Magnetization steps of spins 1 on a ring of 9 with one edge capped

All 10 sites have spin s = 1. H = Σ J Sᵢ·Sⱼ over 11 bonds:
J = 1 on 1–2, 1–9, 1–10, 2–3, 2–10, 3–4, 4–5, 5–6, 6–7, 7–8, 8–9
Bound the lowest energy E(S) of each total spin. With M the total Sᶻ, which M are provably the ground state's in H − hM?

Bounds on E(S) are rounded outwards (lower ones down, upper ones up), and the largest ε is rounded up. Gaps, steps and percentages come from the printed numbers.

The polarized state has E(10) = 11×1 = 11. A magnon Σ uᵢS⁻ᵢ lowers this by ε if εuᵢ = Σⱼ J sⱼ(uᵢ − uⱼ). Here Σⱼ J sⱼ is 3 on {1,2} and 2 on {3…10}, which leads to ε(ε − 4)(ε² − 3ε + 1)(ε² − 5ε + 5)(ε⁴ − 10ε³ + 33ε² − 40ε + 13) = 0. The largest ε is the top root of ε⁴ − 10ε³ + 33ε² − 40ε + 13, just under 4.4956. With each spin split into 2s spins 1/2, magnons are bosons whose hard cores and SᶻSᶻ repulsion (J > 0) only raise the energy, so E(10 − k) ≥ 11 − 4.4956k, and ε is the saturation field.

For S = 3, split H − 2M into solvable pieces, whose minima add up to a lower bound. S(A) sums the spins on the sites A, and a ⊗ b → c gives the sizes of two spins and of their sum. M′ is a piece's own M:
  S₁·S₉ − M′ is least at 1 ⊗ 1 → 0: −2 − 1×0 = −2; likewise S₂·S₃
  S₃·S₄ − M′ is least at 1 ⊗ 1 → 0: −2 − 1×0 = −2; likewise S₈·S₉
  S₄·S₅ − M′ is least at 1 ⊗ 1 → 0: −2 − 1×0 = −2; likewise S₇·S₈
  S₅·S₆ − M′ is least at 1 ⊗ 1 → 0: −2 − 1×0 = −2; likewise S₆·S₇
  0.5 S(1,2,10)² − M′ is least at spin 0: 0.5×0 − 1×0 = 0
The pieces' fields total 2×1 = 2 on 1…9; 1 on 10. The field missing on single spins costs at most 1×1 = 1. Subtract the squares' s(s+1) terms, 3. The sum is −2×2 − 2×2 − 2×2 − 2×2 − 1 − 3 = −20, so at M = S, E(S) ≥ −20 + 2S.

A moment bound minimizes ⟨H⟩ requiring only ⟨O†O⟩ ≥ 0 for spin polynomials O of a given degree (at degree 3, scalars and vectors on connected sites), and that S² acts as S(S+1) in the moments used. From degree 2 it also uses two facts about a sector's lowest state: ⟨[H, Sᵢ·Sⱼ×Sₖ]⟩ = 0, and ⟨[O, [H, O]]⟩ ≥ 0 for O = Σ c Sᵢ·Sⱼ. At S = 3 the sizes are 25 (<0.1 s), 560 (0.5 s) and 1235 (2 s) moments. Certified bounds on E(S), with the pieces retuned for each S:
S | multiplets | magnons ≥ | pieces ≥ | degree 1 ≥ | degree 2 ≥ | degree 3 ≥ | trial ≤
9 | 9 | 6.504 | 6.000 | −0.896 | 6.360 | 6.504 | 6.505
8 | 45 | 2.008 | 2.000 | −4.537 | 2.282 | 2.559 | 2.737
7 | 155 | −2.487 | −2.000 | −7.750 | −1.340 | −1.076 | −0.822
6 | 405 | −6.983 | −6.000 | −10.538 | −4.512 | −4.250 | −3.917
5 | 837 | −11.478 | −9.500 | −12.903 | −7.232 | −6.983 | −6.579
4 | 1398 | −15.974 | −12.000 | −14.850 | −9.493 | −9.268 | −8.884
3 | 1890 | −20.470 | −14.000 | −16.388 | −11.280 | −11.087 | −10.728
2 | 2025 | −24.965 | −15.000 | −17.524 | −12.574 | −12.410 | −12.111
1 | 1585 | −29.461 | −15.000 | −18.273 | −13.379 | −13.221 | −13.022
0 | 603 | −33.956 | −15.000 | −18.273 | −13.672 | −13.556 | −13.511

Relative to the spectrum's width, about 11 + 13.511 = 24.511, the worst gaps to the trial energies are 83% for magnons (at S = 0), 13% for pieces (at S = 3), 30% for degree 1 (at S = 9), 2.7% for degree 2 (at S = 5) and 1.6% for degree 3 (at S = 5).

M = S is lowest wherever its trial energy − hS is below the lower bound − hS′ of every other spin S′. That proves these steps below saturation:
  M = 0 between h = 0 and −13.221 + 13.511 = 0.29
  M = 1 between h = −13.022 + 13.556 = 0.534 and −12.41 + 13.022 = 0.612
  M = 9 between h = 6.505 − 2.559 = 3.946 and 11 − 6.505 = 4.495
The widest of these, at 9/10 of the full M, spans 12% of the saturation field. The table leaves M = 2, 3, 4, 5, 6, 7 and 8 undecided.